An electron and a repulsive charge in a spherical cavity with a harmonic potential: Temple and Lehmann bounds

In effective atomic units, H = −½∇² + 1/r + 0.005r² acts in the 3D continuum region r < 4, with ψ = 0 at r = 4. Enclose E, the lowest level with ℓ = 0. Levels are counted within that sector.

Bounds, including intermediate ones, are rounded outwards (lower ones down, upper ones up). Gaps and percentages come from the printed numbers.

If E < ρ ≤ E₂, the second level, then (H − E)(H − ρ) ≥ 0. That gives Temple's E ≥ ⟨H⟩ − variance/(ρ − ⟨H⟩) whenever ⟨H⟩ < ρ. Since 1/r + 0.005r² ≥ 0.33, and the second level without it is at least 1.233, E₂ ≥ 1.563. Rounding down, take ρ = 1.5.

Put r = 4x and write the radial function as f(x). On 0 < x < 1,
  Hf = [−25x f″ − 50f′ + (200 + 64x³)f]/(800x).
The measure is x² dx, and f needs f(1) = 0. The first three basis functions are
  f₁ = 1 − x,  Hf₁ = (5/16)/x − 1/4 + (2/25)x² − (2/25)x³
  f₂ = x − x²,  Hf₂ = −(1/16)/x + 7/16 − (1/4)x + (2/25)x³ − (2/25)x⁴
  f₃ = x² − x³,  Hf₃ = −3/16 + (5/8)x − (1/4)x² + (2/25)x⁴ − (2/25)x⁵
i, j | ⟨fᵢ, fⱼ⟩ | ⟨fᵢ, Hfⱼ⟩ | ⟨Hfᵢ, Hfⱼ⟩
1, 1 | 1/30 | 2689/84000 | 418891/10080000
1, 2 | 1/60 | 157/11200 | 1066567/100800000
2, 2 | 1/105 | 109/12600 | 5114743/554400000
1, 3 | 1/105 | 767/100800 | 6567311/1108800000
2, 3 | 1/168 | 2887/504000 | 287759/39600000
3, 3 | 1/252 | 857/198000 | 327091/45045000

Alone, f₁ has ⟨H⟩ = 2689/2800 ≈ 0.960 and variance 0.3244. Subtracting 0.3244/0.54 ≈ 0.601 gives E ≥ 0.359.
The 2×2 secular equation 672000ε² − 2133280ε + 1362001 = 0 has roots 0.88540 and 2.2892 (rounded up), so E ≤ 0.88540. Lehmann's vector, which maximizes the Temple bound, is near
  f = f₁ + 3f₂ = 1 + 2x − 3x²,
  Hf = (1/8)/x + 17/16 − (3/4)x + (2/25)x² + (4/25)x³ − (6/25)x⁴,
with ⟨H⟩ = 8147/9200 ≈ 0.8855 and variance 0.07441. Subtracting 0.07441/0.6145 ≈ 0.1211 gives E ≥ 0.764.
The 3×3 secular equation ε³ − 7.515076ε² + 15.38992ε − 8.377878 ≈ 0 has roots 0.87402, 2.1204 and 4.5207 (rounded up), so E ≤ 0.87402. Lehmann's vector is near
  f = f₁ + 7f₂ − 5f₃ = 1 + 6x − 12x² + 5x³,
  Hf = −(1/8)/x + 15/4 − (39/8)x + (133/100)x² + (12/25)x³ − (24/25)x⁴ + (2/5)x⁵,
with ⟨H⟩ = 196323/222200 ≈ 0.8835 and variance 0.01588. Subtracting 0.01588/0.6165 ≈ 0.0258 gives E ≥ 0.8577.

More polynomials close the gap, which is given relative to Δ = E₂ − E ≈ 1.11:
functions | Ritz upper | Temple with Ritz's vector | Lehmann lower | gap/Δ | seconds
1 | 0.97 | 0.35 | 0.35 | 0.56 | 0.001
2 | 0.89 | 0.76 | 0.76 | 0.12 | 0.002
3 | 0.875 | 0.834 | 0.858 | 0.015 | 0.004
4 | 0.87204 | 0.87006 | 0.87116 | 7.9e-4 | 0.004
6 | 0.8719759 | 0.8719687 | 0.8719729 | 2.7e-6 | 0.008
8 | 0.8719758059 | 0.8719757959 | 0.8719758023 | 3.2e-9 | 0.01

The lower bound that each floor gives, with three functions (the last is min Hψ/ψ for a polynomial with one node):
floor | ρ | Lehmann
potential's minimum | 1.563 | 0.8609
local energy | 1.98 | 0.8691
At ρ = 1.5, raising the lower bound from 0.858 to 0.8719758023 closes 82% of the 3-function gap.

Local-energy bounds on the lowest level at four values of ℓ:
ℓ | lower | upper
0 | 0.8719 | 0.8720
1 | 1.1089 | 1.1090
2 | 1.4762 | 1.4763
3 | 1.9414 | 1.9415
So E lies below every level of ℓ = 1, 2 and 3.